Thermal correlation of the spin-½ Heisenberg antiferromagnet on the hyperhoneycomb lattice at T = 10

The infinite hyperhoneycomb lattice has sites A, B, C and D in each cell (x,y,z). The bonds are A–B, A–B(0,−1,0), A–D(0,0,−1), B–C, C–D, C–D(−1,0,0) and their translates, where a bare letter means cell 0. Each site has Pauli matrices σ = (X, Y, Z), and H is the sum of σᵢ·σⱼ over bonds. Bound ⟨Z₁Z₂⟩, where spin 1 is on A and spin 2 is on B, in any equilibrium state at temperature T = 10 that has all of H's symmetries.

Bounds are rounded outwards (lower ones down, upper ones up), unless marked "about". Gaps come from the printed numbers.

In equilibrium no local operator a can lower the free energy, which gives the energy–entropy balance ⟨a†[H,a]⟩/T ≥ ⟨a†a⟩ ln(⟨a†a⟩/⟨aa†⟩). The right side is convex, and so at least its tangent (1 + t)⟨a†a⟩ − c⟨aa†⟩ whenever c ≥ eᵗ.

Number the nearby sites 3 = B(0,−1,0), 4 = D(0,0,−1), 5 = A(0,1,0), 6 = C. Then [H, Z₁] = −2iY₁X₂ + 2iX₁Y₂ − 2iY₁X₃ + 2iX₁Y₃ − 2iY₁X₄ + 2iX₁Y₄, and so on. Symmetry, with complex conjugation, reduces the averages needed below to m₁ = ⟨Z₁Z₂⟩, m₂ = ⟨Z₁Z₄⟩, m₃ = ⟨Z₂Z₃⟩ and m₄ = ⟨Z₂Z₄⟩. Each inequality is scaled to whole numbers.

For a lower bound:
a = X₂ − X₁ − iY₁Z₂ + iZ₁Y₂ has ⟨a†a⟩ = 4 − 12m₁, ⟨aa†⟩ = 4 + 4m₁ and ⟨a†[H,a]⟩ = 16 − 72m₁ − 24m₂ + 24m₃ + 24m₄, and with t = 1, c = 11/4 gives 23 + 139m₁ − 12m₂ + 12m₃ + 12m₄ ≥ 0.
The positive operator (1 − X₂X₄)(1 + X₁X₄) gives 1 − m₁ + m₂ − m₄ ≥ 0.
The positive operator (1 − X₂X₃)(1 − Y₂Y₃) gives 1 − 3m₃ ≥ 0.
Added with weights 1, 11, 4, these make 38 + 128m₁ − m₂ + m₄ ≥ 0. As no m exceeds 1 in size, m₁ ≥ −5/16, about −0.313.

For an upper bound:
a = X₁X₂ + Y₁Y₂ + Z₁Z₂ has ⟨a†a⟩ = 3 − 6m₁, ⟨aa†⟩ = 3 − 6m₁ and ⟨a†[H,a]⟩ = −24m₁ − 24m₂ + 24m₃ + 24m₄, and with t = 0, c = 1 gives −m₁ − m₂ + m₃ + m₄ ≥ 0.
a = X₂ − X₁ + iY₁Z₂ − iZ₁Y₂ has ⟨a†a⟩ = 4 + 4m₁, ⟨aa†⟩ = 4 − 12m₁ and ⟨a†[H,a]⟩ = −16 − 40m₁ − 24m₂ − 8m₃ − 8m₄, and with t = 1/4, c = 9/7 gives −51 − 855m₁ − 84m₂ − 28m₃ − 28m₄ ≥ 0.
Added with weights 19, 1, these make −51 − 874m₁ − 103m₂ − 9m₃ − 9m₄ ≥ 0. As no m exceeds 1 in size, m₁ ≤ 35/437, about 0.080.

Imposing this for every a on k connected sites, at 12 equally spaced t up to ±0.6875, with stationarity and positive density matrices on k + 1 sites, is a semidefinite program. Gaps are relative to the size of a 14-site cluster's uncertified −0.11.
k | shapes of k sites | unknown averages | m₁ ≥ | m₁ ≤ | gap | time
1 | 1 | 2 | −1.000 | 0.334 | 1213% | 0.09 s
2 | 2 | 4 | −0.232 | −0.058 | 158% | 0.2 s
3 | 2 | 27 | −0.156 | −0.075 | 74% | 1 s

At k = 3, the range is [−0.667, 0.334] without the balance inequalities, [−0.466, −0.072] with only the negative t, [−0.156, −0.064] with only the positive t, and [−0.158, −0.073] with four t up to ±0.5625. Leaving out stationarity changes neither end by as much as 0.001. At other temperatures, with the t spaced to suit, it is [−0.028, −0.023] at T = 40, [−0.062, −0.044] at T = 20, [−0.394, −0.093] at T = 5 and [−0.614, −0.063] at T = 5/2.